Weighted clusters for the mixed-spin (1/2, 1) Heisenberg model on a 1/4-depleted triangular lattice, J = (0.4, 0.4, 1)

Spins 1/2 (A sites) and 1 (B and C sites) sit on an infinite triangular lattice with 1/4 of its sites removed. Its 2D cell has nine sites (A, B1 to B6, C1, C2), and C2(1,−1) is C2 shifted by (1,−1) cells. Each cell's 18 bonds form three symmetry classes:
class 1, J₁ = 0.4: B1–C2(1,−1), B2–C1, B3–C2, B4–C1(0,−1), B5–C1(−1,0), B6–C2(0,−1) (making three-arm stars)
class 2, J₂ = 0.4: A–B1, A–B2, A–B3, A–B4, A–B5, A–B6 (making six-arm stars)
class 3, J₃ = 1: B1–B2, B1–B4, B2–B3, B3–B5, B4–B6, B5–B6 (making hexagons)
H = Σ J Sᵢ·Sⱼ counts each bond once, with ħ = 1. Bound the ground-state energy per site, e.

Bounds are rounded outwards (lower ones down, upper ones up). Gaps and percentages come from the printed numbers.

Let c₁, c₂, c₃ be the means of ⟨S·S⟩ over each class. Then e = (4/15)c₁ + (4/15)c₂ + (2/3)c₃. Adding angular momenta shows c₁ + 2c₃ ≥ −4 on a three-arm star (B1, B2, B4, C2(1,−1)) and 2c₂ + c₃ ≥ −2 on a triangle (A, B1, B2). Multiplying by 4/15 and 2/15 and summing gives e ≥ −1.3334.

Any state bounds e from above. These repeat a unit along the given cell vectors, perhaps with commuting or disjoint gates on top, so that interval arithmetic can evaluate them on the infinite lattice.
optimized unit | repeated by | e ≤
nine unentangled spins | (1,0) (0,1) | −0.9366
nine spins with 18 commuting gates exp(−iθSᶻSᶻ), one a bond, in local axes | (1,0) (0,1) | −1.1225
three 9-site clusters | (1,1) (1,−2) | −1.1381
two 9-site clusters joined by four 3-site gates | (1,0) (1,−2) | −1.1634

For Anderson's cluster bound, spread one cell's total couplings, 2.4 for c₁, 2.4 for c₂ and 6 for c₃, over the matching terms in a cluster, to make an operator W. Averaged over its symmetry copies, ⟨W⟩ = 9e in the ground state, so e ≥ λ/9 for its lowest eigenvalue λ. The weights can be tuned, and other terms added with weights that cancel over equivalent places, since neither changes that average. These are five of 31 clusters tried with tuned weights, each the best trade-off of bound and simplicity in its size range, except V, picked as a weaker contrast:
I, B1 with its four neighbours: B1, A, C2(1,−1), B2, B4
II, a triangle with four of its six neighbours: A, B1, B2, B3, B4, C1, C2(1,−1)
III, B1 with three of its four neighbours and four further sites: B1, A, B2, B4, B3, B6, C1, C1(0,−1)
IV, B1 with its four neighbours and four further sites: B1, A, C2(1,−1), B2, B4, B3, B6, C1, C1(0,−1)
V, A with its six neighbours and two further sites: A, B1, B5, B2, B4, B3, B6, C1(−1,0), C2(1,−1)

The table has certified lower bounds on e, with the number of free weights in brackets. The gap is from a row's best bound to the best trial state's energy, relative to that energy's magnitude, 1.1634.
cluster | sites | bonds by class | equal weights | tuned weights | added pair terms | added four-site terms | gap | seconds
I | 5 | 1+3+2 | −1.3270 | −1.2535 (1) | none free | none free | 7.7% | <0.1
II | 7 | 2+4+3 | −1.2745 | −1.2520 (2) | −1.2518 (5) | −1.2514 (11) | 7.6% | 0.3
III | 8 | 2+5+4 | −1.2759 | −1.2271 (3) | −1.2068 (10) | −1.2054 (33) | 3.6% | 1
IV | 9 | 3+5+4 | −1.2741 | −1.2148 (4) | −1.2046 (17) | not run | 3.5% | 3
V | 9 | 2+6+6 | −1.2756 | −1.2431 (2) | −1.2261 (7) | not run | 5.4% | 2
On IV, tuned weights close 54% of the gap from −1.2741 and added pair terms 9.2%. The 8 sites of III beat the 9 of V by 0.0207.

Number the sites of IV from 1 to 9. Each row's terms share its weight evenly.
for | terms | equal weight | mean in a ground state of that W | tuned weight
c₁ | 1–3 | 0.8 | −1.358 | 0.88
c₁ | 4–8, 5–9 | 1.6 | −1.183 | 1.52
c₂ | 1–2 | 0.48 | −0.528 | 0.84
c₂ | 2–4, 2–5 | 0.96 | 0.448 | 1.23
c₂ | 2–6, 2–7 | 0.96 | −0.656 | 0.33
c₃ | 1–4, 1–5 | 3 | −1.180 | 4.14
c₃ | 4–6, 5–7 | 3 | −1.498 | 1.86
Equal weights let c₂ be −0.656 on 2–6 but 0.448 on the equivalent 2–4. Tuning gives these two terms the weights 0.17 and 0.62, and both means become −0.045 in a mixture of the tuned W's lowest states. For total Sᶻ = 1/2, 3/2, 5/2, 7/2, 9/2, W's lowest levels are −10.9325, −10.9325, −10.9325, −10.4450, −9.5937, and no other sector goes below the least of them. With these rounded weights, interval Cholesky factorization proves W ≥ −10.9326, so e ≥ −1.2148.

That optimum still tells apart operators that the lattice makes equivalent. Added terms equalize the set below, the best of up to four tried, using two of the 13 further free weights.
added terms | mean beforehand | weight
S·S on 1–8, 1–9 | 0.872 | −1.24
S·S on 3–4, 3–5 | 0.946 | 0.3
S·S on 6–8, 7–9 | 0.989 | 0.94
The seven earlier weights are now 1.04, 1.36, 1.02, 1.22, 0.16, 4.21, 1.79. With this rounding, W ≥ −10.8457, so e ≥ −1.2051, a gain of 0.0097. The table's −1.2046 comes from a separate certificate, with all 17 free weights tuned to seven decimals.

The best lower bound is the table's entry for IV with added pair terms, whose certificate isn't printed. So −1.2046 ≤ e ≤ −1.1634, which is 0.2268 to 0.2680 below the unentangled state's −0.9366. Diagonalizing 9 sites with periods (1,0) (0,1) gives an uncertified −1.2251, which the lower bound rules out for the infinite lattice.
uncertified mean | optimum of cluster IV | best trial state | difference × coefficient in e
c₁ | −1.2426 | −1.0383 | 0.0545
c₂ | −0.0480 | −0.0400 | 0.0021
c₃ | −1.2906 | −1.3138 | −0.0155
The last column adds up to 0.0411, which differs from cluster IV's gap of 0.0412 owing to rounding.

Retuning cluster IV, without added terms, at other values of J₁ gives these bounds, beside its uncertified means:
J₁ | e ≥ | c₁ | c₂ | c₃
−0.2 | −1.0558 | 0.85 | −0.04 | −1.40
0 | −0.9633 | 0.18 | −0.04 | −1.43
0.2 | −1.0658 | −0.99 | −0.04 | −1.38
0.6 | −1.3882 | −1.37 | −0.05 | −1.24
0.8 | −1.5783 | −1.48 | −0.05 | −1.17
1.2 | −1.9940 | −1.63 | −0.05 | −1.01
Used as a trial state at another J₁, the original ground state has energy e + ((2/3)c₁)(J₁ − 0.4), which can't be below that row's bound. Since e ≤ −1.1634, J₁ = 0.8 gives c₁ ≥ (−1.5783 + 1.1634)/(4/15) ≥ −1.556 and J₁ = 0 gives c₁ ≤ (−0.9633 + 1.1634)/(−4/15) ≤ −0.750.